What does it cost to align the spins of Po⁵⁸⁺?

Po⁵⁸⁺ (iron-like polonium) has 26 electrons and a fixed nucleus, with H = Σᵢ(−½∇ᵢ² − 84/rᵢ) + W (continuum, nonrelativistic, atomic units), where W sums 1/rᵢⱼ over 325 pairs. Bound the lowest energy E(S) at total spin S = 0, 2, 4, 6, 8, 10, 12 and 13, and compare it with the ground state's, E₀.

Bounds, including those on the percentage cost of full polarization, are rounded outwards (lower ones down, upper ones up). Gaps and percentages come from the printed numbers.

The Hartree–Fock determinant [Ar] 3d⁸ ³F gives E₀ ≤ −17753. A multiplet of spin S or more has a component with 13 + S electrons up and 13 − S down, which fill levels separately. Without W, shell n holds n² of each at −3528/n²:

S | up, by shell | down, by shell | Σ 1/(2n²) | E(S) ≥
0 | 1 + 4 + 8 | 1 + 4 + 8 | 26/9 | −20384
2 | 1 + 4 + 9 + 1 | 1 + 4 + 6 | 275/96 | −20213
4 | 1 + 4 + 9 + 3 | 1 + 4 + 4 | 811/288 | −19870
6 | 1 + 4 + 9 + 5 | 1 + 4 + 2 | 797/288 | −19527
8 | 1 + 4 + 9 + 7 | 1 + 4 | 87/32 | −19184
10 | 1 + 4 + 9 + 9 | 1 + 2 | 81/32 | −17861
12 | 1 + 4 + 9 + 11 | 1 | 75/32 | −16538
13 | 1 + 4 + 9 + 12 | 0 | 15/8 | −13230

This already excludes S ≥ 12 for the ground state. Smearing the 26 electrons to Gaussians of width s lowers their repulsion, and their difference from a screening charge (charges q shaped like exp(−r²/a²)) has a positive Coulomb energy. Dropping that square gives Onsager's inequality W ≥ Σᵢu(rᵢ) − D, with u(r) = maxₛ[Σq erf(r/√(a² + s²))/r − 1/(√(2π)s)] and D = ΣΣqq′/√(π(a² + a′²)). That leaves independent electrons, whose lowest levels we add up. In −½∇² − 84/r + u with no condition on the spin, (q, a) = (1.6, 0.017), (5.3, 0.047), (9, 0.11), (10, 0.17) gives D ≤ 2560.62 and, per electron, the lower bounds 1s² −3217.13, 2s² −660.28, 2p⁶ −643.99, 3s² −250.47, 3p⁶ −242.97, 3d⁸ −229.25, so E₀ ≥ −15411.52 − 2560.62 ≥ −17973.

Refitting the screening for each S, and taking a determinant of that spin, brackets each excitation energy:

S | determinant | E(S) ≤ | E(S) ≥ | E(S) − E₀
0 | [Ar] 3d⁸ | −17752 | −17973 | 0 to 221
2 | [Ar] 3d⁷ 4s | −17657 | −17873 | 0 to 316
4 | [Ar] 3d⁵ 4s 4p² | −17456 | −17662 | 91 to 517
6 | [Ne] 3s² 3p⁴ 3d⁵ 4s 4p³ 4d | −17218 | −17415 | 338 to 755
8 | [Ne] 3s 3p³ 3d⁵ 4s 4p³ 4d³ | −16967 | −17153 | 600 to 1006
10 | 1s² 2s² 2p⁴ 3s 3p³ 3d⁵ 4s 4p³ 4d⁵ | −15903 | −16063 | 1690 to 2070
12 | 1s² 2s 2p³ 3s 3p³ 3d⁵ 4s 4p³ 4d⁵ 4f² | −14788 | −14920 | 2833 to 3185
13 | 1s 2s 2p³ 3s 3p³ 3d⁵ 4s 4p³ 4d⁵ 4f³ | −11635 | −11737 | 6016 to 6338

Here are the certificates for four of these rows. For S = 2, (q, a) = (1.6, 0.017), (6.1, 0.049), (13.9, 0.13), (4.3, 0.23) and D ≤ 2495.24 (the unrounded sum of self-energies near 60.1, 303, 593, 32.1 and cross terms near 212, 191, 33.7, 689, 126, 255). For S = 4, (q, a) = (1.6, 0.017), (6.1, 0.048), (12.8, 0.13), (5.5, 0.27) and D ≤ 2384.97 (the unrounded sum of self-energies near 60.1, 309, 503, 44.7 and cross terms near 216, 176, 36.7, 636, 138, 265). For S = 10, (q, a) = (1.5, 0.017), (4.2, 0.047), (8.8, 0.11), (11.4, 0.28) and D ≤ 1928.61 (the unrounded sum of self-energies near 52.8, 150, 281, 185 and cross terms near 142, 134, 68.8, 349, 190, 376). For S = 13, (q, a) = (2.5, 0.033), (8.3, 0.1), (15.2, 0.26) and D ≤ 1601.88 (the unrounded sum of self-energies near 75.6, 275, 355 and cross terms near 222, 164, 511). Lower bounds on the filled levels:

subshell | S = 2 | S = 4 | S = 10 | S = 13
1s | 1↑ 1↓ −3220.64 | 1↑ 1↓ −3225.90 | 1↑ 1↓ −3267.23 | 1↑ −3324.23
2s | 1↑ 1↓ −663.46 | 1↑ 1↓ −669.15 | 1↑ 1↓ −694.62 | 1↑ −718.18
2p | 3↑ 3↓ −647.24 | 3↑ 3↓ −653.02 | 3↑ 1↓ −681.40 | 3↑ −709.56
3s | 1↑ 1↓ −252.26 | 1↑ 1↓ −255.44 | 1↑ −267.26 | 1↑ −274.51
3p | 3↑ 3↓ −244.89 | 3↑ 3↓ −248.29 | 3↑ −261.20 | 3↑ −269.66
3d | 5↑ 2↓ −231.54 | 5↑ −235.63 | 5↑ −250.47 | 5↑ −260.20
4s | 1↑ −131.01 | 1↑ −132.10 | 1↑ −136.64 | 1↑ −138.80
4p | empty | 2↑ −128.82 | 3↑ −133.73 | 3↑ −136.23
4d | empty | empty | 5↑ −128.70 | 5↑ −131.37
4f | empty | empty | empty | 3↑ −124.98

So E(2) ≥ −15377.29 − 2495.24 ≥ −17873, E(4) ≥ −15276.73 − 2384.97 ≥ −17662, E(10) ≥ −14133.84 − 1928.61 ≥ −16063 and E(13) ≥ −10134.86 − 1601.88 ≥ −11737. As −17662 > −17753, every ground state of Po⁵⁸⁺ has S ≤ 3. S = 2 is not excluded: its determinant is 96 above the best one, but its gap is 216. Between neighbouring rows the bounds prove E(4) < E(6), E(6) < E(8), E(8) < E(10), E(10) < E(12) and E(12) < E(13).

Each gap, split by evaluating the steps in the determinant, against its exchange energy X (uncertified):

S | gap | smearing loss | dropped square | the rest | X | gap/X
0 | 221 | 99 | 120 | 2 | 239 | 0.92
2 | 216 | 97 | 117 | 2 | 236 | 0.92
4 | 206 | 92 | 113 | 1 | 230 | 0.90
6 | 197 | 87 | 108 | 2 | 226 | 0.87
8 | 186 | 82 | 103 | 1 | 226 | 0.82
10 | 160 | 70 | 89 | 1 | 212 | 0.75
12 | 132 | 57 | 74 | 1 | 206 | 0.64
13 | 102 | 38 | 62 | 2 | 187 | 0.55

From S = 0 to 13 the antiparallel pairs, which no Fermi hole keeps apart, go from 169 to 0, and the smearing loss from 41% to 20% of X. Full polarization costs between 33.8% and 35.3% of the total binding energy.